Choosing moments to bound the energy of p-quaterphenyl in the Pariser–Parr–Pople model

The molecule is C₂₄H₁₈, with the SMILES c1ccc(-c2ccc(-c3ccc(-c4ccccc4)cc3)cc2)cc1. Its 24 carbons, numbered in that order, have one π orbital each, and the 27 bonds are 1–2–…–18, 19–20, 21–22, 23–24, 1–24, 4–23, 5–22, 8–21, 9–20, 12–19 and 13–18. The Hamiltonian is H = −t Σ hᵢⱼ + U Σ nᵢ↑nᵢ↓ + Σ Vᵢⱼ(nᵢ − 1)(nⱼ − 1), where hᵢⱼ = Σσ (c†ᵢσ cⱼσ + h.c.) hops along a bond. Here t = 2.4 eV and U = 11.26 eV. The geometry is idealized as flat, with bonds of 1.4 Å, regular rings and radial bonds from the rings; 3–4–5–6, 7–8–9–20 and 11–12–13–18 are trans. The last sum has each pair of atoms once. At r Å apart, Vᵢⱼ is Ohno's form U/√(1 + (Ur/14.4)²) rounded to 0.01 eV, which at the shortest distances gives 7.59 eV at 1.40 Å, 5.25 eV at 2.425 Å and 4.68 eV at 2.80 Å.

E₀ is the lowest energy of this finite lattice model with 24 π electrons. Which of 11 families of constraints raise a lower bound on it most cheaply?

Bounds are rounded outwards (lower ones down, upper ones up). Unless stated otherwise, gaps and percentages come from the printed numbers.

The Hückel levels are ±5.700, ±5.423, ±4.972, ±4.367, ±3.637, ±2.820, ±2.400 (four times), ±1.988 and ±1.287 eV, so 24 free electrons close a shell below a gap of 2.574 eV, at a total of −79.59 eV. With the interaction, the best determinant found gives E₀ ≤ −55.090 eV, and a matrix-product state of bond dimension 200 gives E₀ ≤ −58.350 eV. Their difference, 3.260 eV, serves as the correlation energy.

A ground state makes the matrix ⟨A†B⟩ positive semidefinite for A, B in any list of operators, and has ⟨A†(Σnᵢ − 24)⟩ = 0, so the least ⟨H⟩ under these conditions is a lower bound. The first list has 1, cᵢσ, nᵢ, nᵢ↑nᵢ↓, cᵢ↑cᵢ↓, the spins Sᵢ and their adjoints. Averaging over spin rotations, particle–hole conjugation and the four permutations of the atoms that preserve H leaves 390 unknown moments, and the bound is −79.589 eV, which up to rounding is no better than dropping the interaction. No state has the optimal moments found. They make atom 4 empty, single and double with probabilities p₀ = 0.000, p₁ = 1.000 and p₂ = 0.000, for which Cauchy–Schwarz limits √(⟨h₃₄⟩² + ⟨h₄₅⟩² + ⟨h₄,₂₃⟩²) to √(8p₁)(√p₀ + √p₂) = 0.00, yet they have √(1.233² + 0.750² + 1.233²) = 1.90.

At atom 4 the equations of motion are
  [c₄↑, H] = −2.4c₃↑ − 2.4c₅↑ − 2.4c₂₃↑ + 11.26n₄↓c₄↑ + φc₄↑,
  [n₄↓c₄↑, H] = 11.26n₄↓c₄↑ + φn₄↓c₄↑ − 2.4(n₄↓c₃↑ − S⁻₄c₃↓ + c†₃↓c₄↑c₄↓) − 2.4(n₄↓c₅↑ − S⁻₄c₅↓ + c†₅↓c₄↑c₄↓) − 2.4(n₄↓c₂₃↑ − S⁻₄c₂₃↓ + c†₂₃↓c₄↑c₄↓),
where φ = 7.59(n₃ − 1) + 7.59(n₅ − 1) + 7.59(n₂₃ − 1) + 5.25(n₂ − 1) + … is the potential of the other atoms.
They suggest some of these 11 candidates, each taken together with adjoints, spin-rotated images and i ↔ j:
- Hubbard operators: nᵢ↓cᵢ↑ on the 24 atoms
- bond hops: c†ᵢσ cⱼσ′ on the 27 bonds
- spin-dressed electrons: Sᶻᵢcⱼ↑ + S⁻ᵢcⱼ↓ on the 27 bonds
- charge-dressed electrons: nᵢcⱼ↑ on the 27 bonds
- pair-dressed holes: c†ⱼ↓cᵢ↑cᵢ↓ on the 27 bonds
- exchange operators: Sᵢ·Sⱼ on the 27 bonds
- spin twists: Sᵢ×Sⱼ on the 27 bonds
- distant spin dressings: Sᶻᵢcₖ↑ + S⁻ᵢcₖ↓ on the 36 pairs i, k two bonds apart
- distant charge dressings: nᵢcₖ↑ on the 36 pairs i, k two bonds apart
- two-site density matrices: ρ ⪰ 0 on the 27 bonds
- three-site density matrices: ρ ⪰ 0 on the 36 connected triples

Each round tries every candidate left. The table gives the share of the remaining gap that it closes, and in brackets the moments that it adds. Of those that close at least 2% and a third of the round's largest share, the best per added moment is kept. A row ends when its family is kept. We stop after six rounds. Figures for sets whose bounds aren't printed use unrounded values.

candidate | round 1 | round 2 | round 3 | round 4 | round 5 | round 6
Hubbard operators | 44% (118)
bond hops | 82% (534) | 70% (534)
spin-dressed electrons | 0% (344) | 1% (489) | 8% (478) | 22% (442) | 14% (442) | 20% (760)
charge-dressed electrons | 33% (344) | 59% (489) | 29% (478) | 24% (442) | 22% (442)
pair-dressed holes | 20% (329) | 0.3% (482) | 12% (460) | 6% (442) | 4% (442) | 11% (760)
exchange operators | 0% (251) | 0% (251) | 0% (428) | <0.1% (381) | 0% (381) | 0% (381)
spin twists | 0% (98) | 0% (98) | 1% (275) | 15% (246)
distant spin dressings | 0% (524) | 1% (722) | 4% (722) | 18% (704) | 13% (704) | 18% (1130)
distant charge dressings | 0% (524) | 30% (722) | 6% (722) | 12% (704) | 11% (704) | 16% (1115)
two-site density matrices | 12% (8) | 1% (0) | 2% (0) | 0% (0) | 0% (0) | 0% (0)
three-site density matrices | 48% (352) | 33% (326) | 20% (275)

round | added | moments | largest block | seconds for the kept set | E₀ ≥ | gap/correlation energy
1 | Hubbard operators | 508 | 16 | 0.2 | −70.203 | 364%
2 | bond hops | 1042 | 17 | 1.2 | −61.879 | 108%
3 | three-site density matrices | 1317 | 17 | 3.9 | −61.182 | 87%
4 | spin twists | 1563 | 24 | 4.6 | −60.746 | 73%
5 | charge-dressed electrons | 2005 | 31 | 5.8 | −60.227 | 58%
6 | spin-dressed electrons | 2765 | 46 | 18 | −59.847 | 46%

The distant charge dressings work together with the Hubbard operators: they raise the bound by under 0.001 eV in round 1, but by 3.583 eV in round 2. Once the bond hops are in, the gain from charge-dressed electrons falls from 6.977 eV to 1.027 eV. Leaving one family out of the final set multiplies its gap by 1.24 (Hubbard operators), 2.6 (bond hops), 1.26 (three-site density matrices), 1.05 (spin twists), 1.38 (charge-dressed electrons) and 1.25 (spin-dressed electrons).

Here are some uncertified moments of the optima found, beside the symmetry-averaged trial state's. Some spin correlations are left out.

moment | round 1 | round 2 | round 6 | trial state
⟨n₁↑n₁↓⟩ | 0.208 | 0.181 | 0.184 | 0.201
⟨n₂↑n₂↓⟩ | 0.209 | 0.184 | 0.189 | 0.202
⟨n₃↑n₃↓⟩ | 0.207 | 0.182 | 0.189 | 0.201
⟨n₄↑n₄↓⟩ | 0.226 | 0.200 | 0.208 | 0.211
⟨n₅↑n₅↓⟩ | 0.225 | 0.199 | 0.206 | 0.211
⟨n₆↑n₆↓⟩ | 0.206 | 0.184 | 0.192 | 0.201
⟨n₇↑n₇↓⟩ | 0.206 | 0.184 | 0.191 | 0.201
⟨h₁₂⟩ | 1.304 | 1.265 | 1.252 | 1.275
⟨h₂₃⟩ | 1.337 | 1.310 | 1.294 | 1.297
⟨h₃₄⟩ | 1.218 | 1.194 | 1.194 | 1.217
⟨h₄₅⟩ | 0.768 | 0.809 | 0.726 | 0.618
⟨h₅₆⟩ | 1.206 | 1.175 | 1.174 | 1.209
⟨h₆₇⟩ | 1.360 | 1.333 | 1.328 | 1.312
⟨h₇₈⟩ | 1.203 | 1.172 | 1.170 | 1.207
⟨S₁·S₂⟩ | – | – | −0.237 | −0.221
⟨S₂·S₃⟩ | – | – | −0.250 | −0.229
⟨S₃·S₄⟩ | – | – | −0.202 | −0.200
⟨S₄·S₅⟩ | – | – | −0.080 | −0.051
⟨S₅·S₆⟩ | – | – | −0.200 | −0.197
⟨S₆·S₇⟩ | – | – | −0.261 | −0.234

With the multipliers checked in interval arithmetic, the families kept give −59.847 ≤ E₀ ≤ −58.350 eV. For the plain Hubbard model on the same graph, in units of t, here is the bracket with the first list and Hubbard operators, and the share of it that one more family closes.

model | Hubbard, U = 1t | Hubbard, U = 2t | Hubbard, U = 4t
E₀ ≤ | −27.546 | −22.718 | −15.526
E₀ ≥ | −27.805 | −23.611 | −17.747
bond hops | 0% | 0% | 0%
spin-dressed electrons | 52% | 55% | 50%
charge-dressed electrons | 26% | 24% | 21%
pair-dressed holes | 11% | 9% | 7%
exchange operators | 0% | 0% | 0%
spin twists | 0% | 0% | 0%
distant spin dressings | 23% | 22% | 19%
distant charge dressings | 9% | 7% | 3%
two-site density matrices | 0% | 0% | 0%
three-site density matrices | 9% | 12% | 17%